Bound states of a waveguide junction with four leads

· · · ↑ · · ·
· · · A B → ·
· · · · C · ·
↑ · · · D · ·
E F G H I J K
· L · M · N ·
← O · · · · ·

The lettered columns are 3, 3, 4, 5, 5, 3 and 3 wide, and the rows, from the top, 5, 5, 4, 4, 3 and 4 high. Each arrow continues its row or column to infinity. With hard walls, bound the eigenvalues λₙ of −∇² below the continuum.

Bounds are rounded outwards (lower ones down, upper ones up). Gaps and binding energies come from the printed numbers.

The leads are 3, 4 and 5 wide, so the continuum's edge is π²/25 = 0.3947842. Hersch's method gives each shared border its own number p, and adds p∫ψ² over that border to the energy on one side and −p∫ψ² on the other, which changes nothing in total. Each piece then separates into intervals with these Robin coefficients at their ends (∞ at walls), and λ₁ is at least the lowest piece's level. The table gives each interval's two coefficients and its ground state, with rounded constants and coordinates measured within the piece, and adds up the exact levels, each rounded down.

piece | x ends: ground state | y ends: ground state | level ≥
A | (∞, −0.1): sin(0.233x) | (∞, 0.36): sin(0.449y) | 0.054 + 0.201 = 0.255
B | (0.1, 0.36): cos(0.262x − 0.37) | (0.3, ∞): sin(0.435(5−y)) | 0.068 + 0.189 = 0.257
C | (∞, ∞): sin(πx/5) | (0.3, −0.3): exp(0.3y) | 0.394 − 0.090 = 0.304
D | (∞, ∞): sin(πx/5) | (−0.1, −0.3): cosh(0.364y − 0.28) | 0.394 − 0.133 = 0.261
E | (∞, −0.4): sinh(0.263x) | (∞, 0.91): sin(0.633y) | −0.070 + 0.401 = 0.331
F | (0.4, −0.3): sinh(0.281x + 0.87) | (0.9, ∞): sin(0.632(4−y)) | −0.080 + 0.399 = 0.319
G | (0.3, −0.5): cosh(0.505x + 0.68) | (∞, ∞): sin(πy/4) | −0.255 + 0.616 = 0.361
H | (0.5, −0.2): sinh(0.164x + 0.34) | (0.4, ∞): sin(0.550(4−y)) | −0.028 + 0.302 = 0.274
I | (0.2, 0.3): cos(0.285x − 0.61) | (∞, 0.1): sin(0.448y) | 0.081 + 0.200 = 0.281
J | (−0.3, 0.6): sinh(0.249(3−x) + 0.44) | (0.9, ∞): sin(0.632(4−y)) | −0.063 + 0.399 = 0.336
K | (−0.6, ∞): sinh(0.560(3−x)) | (∞, ∞): sin(πy/4) | −0.314 + 0.616 = 0.302
L | (∞, ∞): sin(πx/3) | (0.5, −0.9): cosh(0.902y + 0.62) | 1.096 − 0.815 = 0.281
M | (∞, ∞): sin(πx/5) | (∞, −0.4): sinh(0.263y) | 0.394 − 0.070 = 0.324
N | (∞, ∞): sin(πx/3) | (∞, −0.9): sinh(0.891y) | 1.096 − 0.795 = 0.301
O | (0.59, ∞): sin(0.747(3−x)) | (∞, −0.5): sinh(0.479y) | 0.557 − 0.230 = 0.327

The lead at E, with p = −0.91, has π²/9 − 0.91² ≥ 0.268, the lead at O, with p = −0.59, has π²/16 − 0.59² ≥ 0.268 and the leads at A and B, with p = −0.36, have π²/25 − 0.36² ≥ 0.265. So λ₁ ≥ 0.255.

Cutting off a lead 1.5 widths down with a Robin wall of coefficient κ leaves a tail that costs at least its threshold minus κ². So λₙ is at least the smaller of that and the cut region's n-th level, which finite elements bound by Lehmann–Goerisch. The same functions, with tails that decay at the rate κ, give upper bounds. Binding is the edge minus the upper bound.

n | widest lead's κ | lower | upper | binding/edge | gap/binding
1 | 0.2986 | 0.305540 | 0.305550 | 22.6% | 0.011%
2 | 0.1331 | 0.377037 | 0.377054 | 4.49% | 0.096%

Neumann cuts 0.5 widths down the leads (Robin ones in narrower leads) leave level 3 at or above 0.3974, so exactly two levels lie below the edge. The maps give the trial probabilities in percent (uncertified), with the sign of ψ, or ± where both signs matter.

n = 1, with 12% in the leads:
 ·  ·  · 20 54  ·  ·
 ·  ·  ·  · 13  ·  ·
 ·  ·  ·  ·  1  ·  ·
<1 <1 <1 <1 <1 <1 <1
 · <1  · <1  · <1  ·
 · <1  ·  ·  ·  ·  ·

n = 2, with 2% in the leads:
  ·   ·   ·  −2  <1   ·   ·
  ·   ·   ·   ·  +5   ·   ·
  ·   ·   ·   · +26   ·   ·
 <1  <1  +1 +17 +40  +4  <1
  ·  <1   ·  +3   ·  <1   ·
  ·  <1   ·   ·   ·   ·   ·